Casimir inequalities for the spin-(1, ½, ½, 1) Heisenberg tetramerized chain

Each cell n ∈ ℤ has spins aₙ, bₙ, cₙ and dₙ of lengths 1, ½, ½ and 1 (ħ = 1), and

H = Σₙ [4 (aₙ·bₙ + bₙ·cₙ + cₙ·dₙ) + dₙ·aₙ₊₁].

Bound the ground-state energy per cell, e, in exact rationals by adding angular momenta.

Bounds and percentage ranges are rounded outwards (lower ends down, upper ends up), but a fraction's decimal after ≈ is rounded to the nearest. The gap and percentages come from the printed bounds.

Averaged over n, let x = ⟨aₙ·bₙ + cₙ·dₙ⟩/2, y = ⟨bₙ·cₙ⟩ and z = ⟨dₙ·aₙ₊₁⟩, so that e = 8x + 4y + z. A block here is two groups of spins, with one coupling inside each and one between them. The pairs in a group of total length A add up to [A(A + 1) − Σs(s + 1)]/2, and groups of lengths A ≥ B have a scalar product in [−B(A + 1), AB]. A block's lowest level, averaged over its images under the lattice's symmetries, is a linear inequality on the means, and a linear program combines these.

Single bonds give x ≥ −1, y ≥ −3/4 and z ≥ −2, so e ≥ −8 − 3 − 2 = −13.

Blocks of three spins:
- b₁·(a₁ + c₁) ≥ −½×(3/2 + 1), so x + y ≥ −5/4 (the last optimum had −7/4).
- d₁·(c₁ + a₂) ≥ −1×(3/2 + 1), so x + z ≥ −5/2 (was −3).
Then e = 3x + 4(x + y) + (x + z) ≥ −3 − 5 − 5/2 = −21/2 = −10.5. An optimal point is x = −1, y = −1/4, z = −3/2. Such blocks of four, five or six gain nothing in x, y and z alone.

All two-group blocks of up to six among seven consecutive spins (ordered a₁, b₁, c₁, d₁, a₂, …), with 15 unknowns, stay at −21/2.

From above, take products of blocks in which two groups at full length are coupled to their least total spin. The projection theorem gives the moments, and a bond between blocks has their product. Periods of 1 and 2 cells were searched.
- Single spins, repeated every cell: point a₁, c₁ up and b₁, d₁ down. Then x = −1/2, y = −1/4 and z = −1, so e ≤ −6.
- Pairs, repeated every cell: couple a₁ with b₁ to total spin ½, pointing up, so that ⟨a₁·b₁⟩ = −1, ⟨aᶻ₁⟩ = 2/3 and ⟨bᶻ₁⟩ = −1/6; likewise d₁ with c₁, pointing down. Then x = −1, y = −1/36 and z = −4/9, so e ≤ −77/9 ≈ −8.5556.
- Up to five spins: nothing lower was found.

Numerically, locally translation-invariant density matrices on 9 spins certify e ≥ −9.7343 (3 s for the best cluster tried), and a matrix-product state of bond dimension 32 certifies e ≤ −9.7245 (0.8 s). The gap between the rational bounds −21/2 and −77/9 is 1.94, about 20% of |e| ≈ 9.7245. By the numerical bounds, the rational lower bound's own error is 39 to 40% of that gap.

The matrix-product state has x = −0.9464, y = −0.1980 and z = −1.3616 (uncertified). Its excess over −21/2 is the sum of each inequality's slack times its multiplier:

inequality | slack | multiplier | product
x ≥ −1 | 0.0536 | 3 | 0.1608
x + y ≥ −5/4 | 0.1056 | 4 | 0.4224
x + z ≥ −5/2 | 0.1920 | 1 | 0.1920

These products, from the rounded means, add up to 0.7752.

With coupling J on the z bonds, e = 8x + 4y + Jz. The inequalities above give:

J | optimal x, y, z | e ≥
0 to 4 | −1, −1/4, −3/2 | −9 − (3/2)J
4 to 16 | −1/2, −3/4, −2 | −7 − 2J